Weighted clusters for the mixed-field Ising model on the J₁–J₂ body-centred cubic lattice, J = (−1, 1), g = 15, h = 7

Spins 1/2 with Pauli matrices X, Y, Z sit on the infinite J₁–J₂ body-centred cubic lattice. Its 3D cell has one site (A), and A(1,0,0) is A shifted by (1,0,0) cells. Each cell's seven bonds form two symmetry classes:
class 1, J₁ = −1: A–A(1,0,0), A–A(0,1,0), A–A(0,0,1), A–A(1,1,1) (first neighbours, making a connected net)
class 2, J₂ = 1: A–A(1,1,0), A–A(1,0,1), A–A(0,1,1) (second neighbours, making separate nets)
H = Σ J ZᵢZⱼ − h Σ Xᵢ − g Σ Zᵢ counts each bond once, with g = 15 and h = 7. Bound the ground-state energy per site, e.

Bounds are rounded outwards (lower ones down, upper ones up). Gaps and percentages come from the printed numbers.

Let z₁, z₂ be the means of ⟨ZZ⟩ over each class, x that of ⟨X⟩ over the sites and m that of ⟨Z⟩ over the sites. Then e = −4z₁ + 3z₂ − 7x − 15m. A site's X term anticommutes with its half of its bonds plus its Z term, of norm 22. Their squares add, so e ≥ −√(7² + 22²) ≥ −23.0868.

Any state bounds e from above. These repeat a unit along the given cell vectors, perhaps with commuting or disjoint gates on top, so that interval arithmetic can evaluate them on the infinite lattice.
optimized unit | repeated by | e ≤
one unentangled spin | (1,0,0) (0,1,0) (0,0,1) | −17.3905
one spin with 7 commuting gates exp(−iθSᶻSᶻ), one a bond, in local axes | (1,0,0) (0,1,0) (0,0,1) | −17.3926
one 16-site cluster | (2,2,2) (2,−1,0) (1,2,−1) | −17.3914
one 16-site cluster joined by four 4-site gates | (3,2,2) (1,0,−2) (0,2,0) | −17.3919

For Anderson's cluster bound, spread one cell's total couplings, −4 for z₁, 3 for z₂, −7 for x and −15 for m, over the matching terms in a cluster, to make an operator W. Averaged over its symmetry copies, ⟨W⟩ = e in the ground state, so e ≥ λ for its lowest eigenvalue λ. The weights can be tuned, and other terms added with weights that cancel over equivalent places, since neither changes that average. These are five of 50 clusters tried with tuned weights, each the best trade-off of bound and simplicity in its size range:
I, a tetrahedron: A, A(1,0,0), A(0,0,−1), A(0,−1,−1)
II, a class-2 square with two of its 34 neighbours: A, A(1,1,0), A(1,0,−1), A(0,−1,−1), A(1,0,0), A(0,0,−1)
III, A with eight of its 14 neighbours: A, A(1,0,0), A(−1,0,0), A(0,1,0), A(0,−1,0), A(0,0,1), A(0,0,−1), A(1,1,1), A(−1,−1,−1)
IV, a class-2 bond with eight of its 22 neighbours: A, A(1,1,0), A(−1,0,0), A(0,−1,0), A(0,0,1), A(2,1,0), A(1,2,0), A(1,1,−1), A(−1,−1,−1), A(2,2,1)
V, a tetrahedron with eight of its 28 neighbours: A, A(1,0,0), A(0,0,−1), A(0,−1,−1), A(0,−1,0), A(1,1,0), A(1,0,−1), A(−1,−1,−1), A(−1,−1,0), A(2,1,0), A(1,1,−1), A(−1,−2,−1)

The table has certified lower bounds on e, with the number of free weights in brackets. The gap is from a row's best bound to the best trial state's energy, relative to that energy's magnitude, 17.3926.
cluster | sites | bonds by class | equal weights | tuned weights | added pair terms | added three-site terms | gap | seconds
I | 4 | 4+2 | −17.4005 | none free | none free | none free | 0.045% | <0.1
II | 6 | 8+5 | −17.4558 | −17.3971 (3) | −17.3967 (7) | −17.3967 (17) | 0.024% | 0.4
III | 9 | 8+12 | −17.6173 | −17.3959 (2) | −17.3959 (3) | none free | 0.019% | 0.4
IV | 10 | 8+9 | −17.5198 | −17.3974 (3) | −17.3974 (8) | none free | 0.028% | 0.7
V | 12 | 20+14 | −17.4082 | −17.3948 (10) | −17.3947 (45) | not run | 0.012% | 6
On V, tuned weights close 86% of the gap from −17.4082 and added pair terms 0.64%.

Number the sites of I from 1 to 4. Equal weights put −1 for z₁ on 1–2, 1–3, 2–4, 3–4; 1.5 for z₂ on 1–4, 2–3; −1.75 for x on 1, 2, 3, 4; −3.75 for m on 1, 2, 3, 4. Interval Cholesky factorization proves W ≥ −17.4005, so e ≥ −17.4005.

The best lower bound is the table's entry for V with added pair terms, whose certificate isn't printed. So −17.3947 ≤ e ≤ −17.3926, which is 0.0021 to 0.0042 below the unentangled state's −17.3905.
uncertified mean | optimum of cluster V | best trial state | difference × coefficient in e
z₁ | 0.8521 | 0.8524 | −0.0012
z₂ | 0.8498 | 0.8512 | 0.0042
x | 0.3856 | 0.3847 | 0.0063
m | 0.9224 | 0.9229 | −0.0075
The last column adds up to 0.0018, which differs from cluster V's gap of 0.0021 owing to rounding.

Retuning cluster III, without added terms, at other values of g gives these bounds, beside its uncertified means:
g | e ≥ | z₁ | z₂ | x | m
9 | −12.0958 | 0.69 | 0.67 | 0.56 | 0.83
11 | −13.7960 | 0.76 | 0.75 | 0.49 | 0.87
13 | −15.5710 | 0.81 | 0.81 | 0.43 | 0.90
17 | −19.2556 | 0.88 | 0.88 | 0.35 | 0.94
19 | −21.1407 | 0.90 | 0.90 | 0.32 | 0.95
23 | −24.9639 | 0.93 | 0.93 | 0.27 | 0.96
Used as a trial state at another g, the original ground state has energy e + (−m)(g − 15), which can't be below that row's bound. Since e ≤ −17.3926, g = 17 gives m ≤ (−19.2556 + 17.3926)/(−2) ≤ 0.932 and g = 13 gives m ≥ (−15.5710 + 17.3926)/2 ≥ 0.910.